When does the finite-range well (1 − r²)³/r first bind in the s wave? Pointwise and averaged bounds

Take H = −∇² − g v(r) (ħ = 1, mass ½) in the continuum in three dimensions, with v(r) = (1 − r²)³/r for r < 1 and v = 0 beyond. Bound states with ℓ = 0 appear at g = g₁, g₂, …. Write the radial function at zero energy as f, and bound g₁ by iterating from f₀ = 1 − r/2. Compare the start 1 − r⁴/5, and the case of ℓ = 1.

Bounds are rounded outwards (lower ones down, upper ones up), and Temple's parameter ρ is rounded down. Errors and gaps come from the printed numbers.

Let h = Gf be the bounded solution of −h″ − 2h′/r = v f on r ≤ 1 with h′(1) = −h(1), which joins on to the radial function 1/r outside. G has a positive kernel and eigenvalues 1/gⱼ, so g₁ lies between the extremes of f/Gf for any positive f (Collatz–Wielandt). Put fₙ₊₁ = Gfₙ.

v f₀ = 1/r − 1/2 − 3r + 3r²/2 + 3r³ − 3r⁴/2 − r⁵ + r⁶/2
f₁ = 221/560 − r/2 + r²/12 + r³/4 − 3r⁴/40 − r⁵/10 + r⁶/28 + r⁷/56 − r⁸/144
f₀/f₁ has its minimum 1/(221/560) = 560/221 ≈ 2.5339 at r = 0, and has its maximum (1/2)/(251/2520) = 1260/251 ≈ 5.0199 at r = 1.
v f₁ = 221/(560r) − 1/2 − 1849r/1680 + 7r²/4 + 481r³/560 − 47r⁴/20 + 13r⁵/112 + 439r⁶/280 − 2129r⁷/5040 − 169r⁸/280 + 341r⁹/1680 + 43r¹⁰/280 − 19r¹¹/336 − r¹²/56 + r¹³/144
f₂ = 10464323/82555200 − 221r/1120 + r²/12 + 1849r³/20160 − 7r⁴/80 − 481r⁵/16800 + 47r⁶/840 − 13r⁷/6272 − 439r⁸/20160 + 2129r⁹/453600 + 169r¹⁰/30800 − 31r¹¹/20160 − 43r¹²/43680 + 19r¹³/61152 + r¹⁴/11760 − r¹⁵/34560
f₁/f₂ has its minimum (221/560)/(10464323/82555200) = 32579820/10464323 ≈ 3.1134 at r = 0, and has its maximum (251/2520)/(11495353/403603200) = 40200160/11495353 ≈ 3.4971 at r = 1. Then f₃ and f₄ are found in the same way, but not written out.

G is symmetric, so aᵢ₊ⱼ = ∫₀¹ r² v fᵢ fⱼ dr depends only on i + j, and each aₖ/aₖ₊₁ is a Rayleigh quotient above g₁.
a₀ = 1/2 − 1/3 − 11/16 + 3/5 + 3/8 − 3/7 − 1/32 + 1/9 − 1/40 = 811/10080 ≈ 0.08045635
a₁ ≈ 0.023412874, a₀/a₁ ≈ 3.436415
a₂ ≈ 0.0069747636, a₁/a₂ ≈ 3.356798
a₃ ≈ 0.0020866434, a₂/a₃ ≈ 3.342576
a₄ ≈ 0.00062479406, a₃/a₄ ≈ 3.339730

Temple's inequality needs a number ρ ≤ g₂. Here Tr G = ∫₀¹ r v dr = 16/35 ≈ 0.45714, so g₁ ≤ a₁/a₂ ≤ 3.357 gives g₂ ≥ 1/(16/35 − 1/3.357) ≥ 6.27. With ρ = 6.27, g₁ ≥ (ρaₖ₊₁ − aₖ)/(ρaₖ₊₂ − aₖ₊₁) if the numerator is positive, and k = 0 gives about 0.0663424/0.0203189. The row for fₙ gives the extremes of fₙ₋₁/fₙ, and then Temple's lower and Rayleigh's upper bound from the unrounded moments up to a₂ₙ, each pair with its relative gap.

iterate | least ratio | greatest | gap/g₁ | Temple | Rayleigh | gap/g₁
f₁ | 2.53 | 5.02 | 75% | 3.265 | 3.357 | 2.8%
f₂ | 3.11 | 3.50 | 12% | 3.3364 | 3.33973 | 0.10%
f₃ | 3.283 | 3.367 | 2.5% | 3.33887 | 3.339013 | 0.0043%
f₄ | 3.326 | 3.3446 | 0.56% | 3.3389741 | 3.3389807 | 0.00020%

A validated node count gives 3.33897908 < g₁ < 3.33897909, and g₂ ≈ 15.66. Measured from the middle of that interval, the last step divided the least ratio's error by 4.3 and Rayleigh's by 21. Knowing g₂ ≥ 15.6 would raise Temple's bound at f₂ to 3.338954, and cut its error from 0.077% to 0.00075%.

Starting instead from f₀ = 1 − r⁴/5:
v f₀ = 1/r − 3r + 14r³/5 − 2r⁵/5 − 3r⁷/5 + r⁹/5
f₁ = 2624/5775 − r/2 + r³/4 − 7r⁵/75 + r⁷/140 + r⁹/150 − r¹¹/660
f₀/f₁ has its minimum 1/(2624/5775) = 5775/2624 ≈ 2.2008 at r = 0, and has its maximum (4/5)/(37/300) = 240/37 ≈ 6.4865 at r = 1. Indeed f₀ − (5775/2624)f₁ = r(57750 − 28875r² − 10496r³ + 10780r⁴ − 825r⁶ − 770r⁸ + 175r¹⁰)/52480 ≥ 0.
v f₁ = 2624/(5775r) − 1/2 − 2624r/1925 + 7r²/4 + 2624r³/1925 − 703r⁴/300 − 2624r⁵/5775 + 269r⁶/175 − 286r⁸/525 + 359r¹⁰/3850 + 67r¹²/3850 − 37r¹⁴/3300 + r¹⁶/660
f₂ = 1595233/10584000 − 1312r/5775 + r²/12 + 656r³/5775 − 7r⁴/80 − 1312r⁵/28875 + 703r⁶/12600 + 328r⁷/40425 − 269r⁸/12600 + 13r¹⁰/2625 − 359r¹²/600600 − 67r¹⁴/808500 + 37r¹⁶/897600 − r¹⁸/225720
f₁/f₂ has its minimum (2624/5775)/(1595233/10584000) = 52899840/17547563 ≈ 3.0147 at r = 0, and has its maximum (37/300)/(1137212/33067125) = 16313115/4548848 ≈ 3.5862 at r = 1.
a₀ = 1/2 − 3/4 + 13/30 + 1/40 − 29/250 + 7/300 + 3/350 − 1/400 = 5113/42000 ≈ 0.1217381
a₁ ≈ 0.034065156, a₀/a₁ ≈ 3.573684
a₂ ≈ 0.010080024, a₁/a₂ ≈ 3.379472
So a₁/a₂ gives g₁ ≤ 3.380, an error of 1.2% instead of 0.54%, and f₁/f₂ lies between 3.01 and 3.59, a gap of 17% instead of 12%.

For ℓ = 1, the radial function is r f, −h″ − 4h′/r = v f with h′(1) = −3h(1), and aᵢ₊ⱼ = ∫₀¹ r⁴ v fᵢ fⱼ dr. From f₀ = 1 − 3r/4:
v f₀ = 1/r − 3/4 − 3r + 9r²/4 + 3r³ − 9r⁴/4 − r⁵ + 3r⁶/4
f₁ = 407/3360 − r/4 + 3r²/40 + r³/6 − 9r⁴/112 − 3r⁵/40 + r⁶/24 + r⁷/70 − 3r⁸/352
f₀/f₁ has its minimum 1/(407/3360) = 3360/407 ≈ 8.2555 at r = 0, and has its maximum (1/4)/(3/616) = 154/3 ≈ 51.333 at r = 1.
v f₁ = 407/(3360r) − 1/4 − 323r/1120 + 11r²/12 + 13r³/224 − 53r⁴/40 + 433r⁵/1120 + 277r⁶/280 − 5539r⁷/12320 − 73r⁸/168 + 569r⁹/2464 + 33r¹⁰/280 − 71r¹¹/1056 − r¹²/70 + 3r¹³/352
f₂ = 6795749/665945280 − 407r/13440 + r²/40 + 323r³/20160 − 11r⁴/336 − 13r⁵/8960 + 53r⁶/2160 − 433r⁷/78400 − 277r⁸/24640 + 5539r⁹/1330560 + 73r¹⁰/21840 − 569r¹¹/379456 − 11r¹²/16800 + 71r¹³/219648 + r¹⁴/16660 − r¹⁵/31680
f₁/f₂ has its minimum (407/3360)/(6795749/665945280) = 80666586/6795749 ≈ 11.870 at r = 0, and has its maximum (3/616)/(9459689/41167526400) = 200491200/9459689 ≈ 21.194 at r = 1.
a₀ = 1/4 − 3/10 − 13/32 + 9/14 + 21/128 − 1/2 + 11/160 + 3/22 − 3/64 = 439/49280 ≈ 0.008908279
a₁ ≈ 0.00045062666, a₀/a₁ ≈ 19.76865
a₂ ≈ 0.000025694302, a₁/a₂ ≈ 17.53800
a₃ ≈ 1.5236450×10⁻⁶, a₂/a₃ ≈ 16.86371
a₄ ≈ 9.1689077×10⁻⁸, a₃/a₄ ≈ 16.61752
Tr G² = 241/50400 ≈ 0.0047817 and g₁ ≤ a₁/a₂ ≤ 17.54 allow ρ = 25.5. Temple's quotient at f₂ is about 0.0000131586/(8.14426×10⁻⁷), so the moments give 16.15 ≤ g₁ ≤ 16.62, while f₁/f₂ lies between 11.8 and 21.2. These gaps are 2.9% and 57% of the node count's g₁ ≈ 16.45.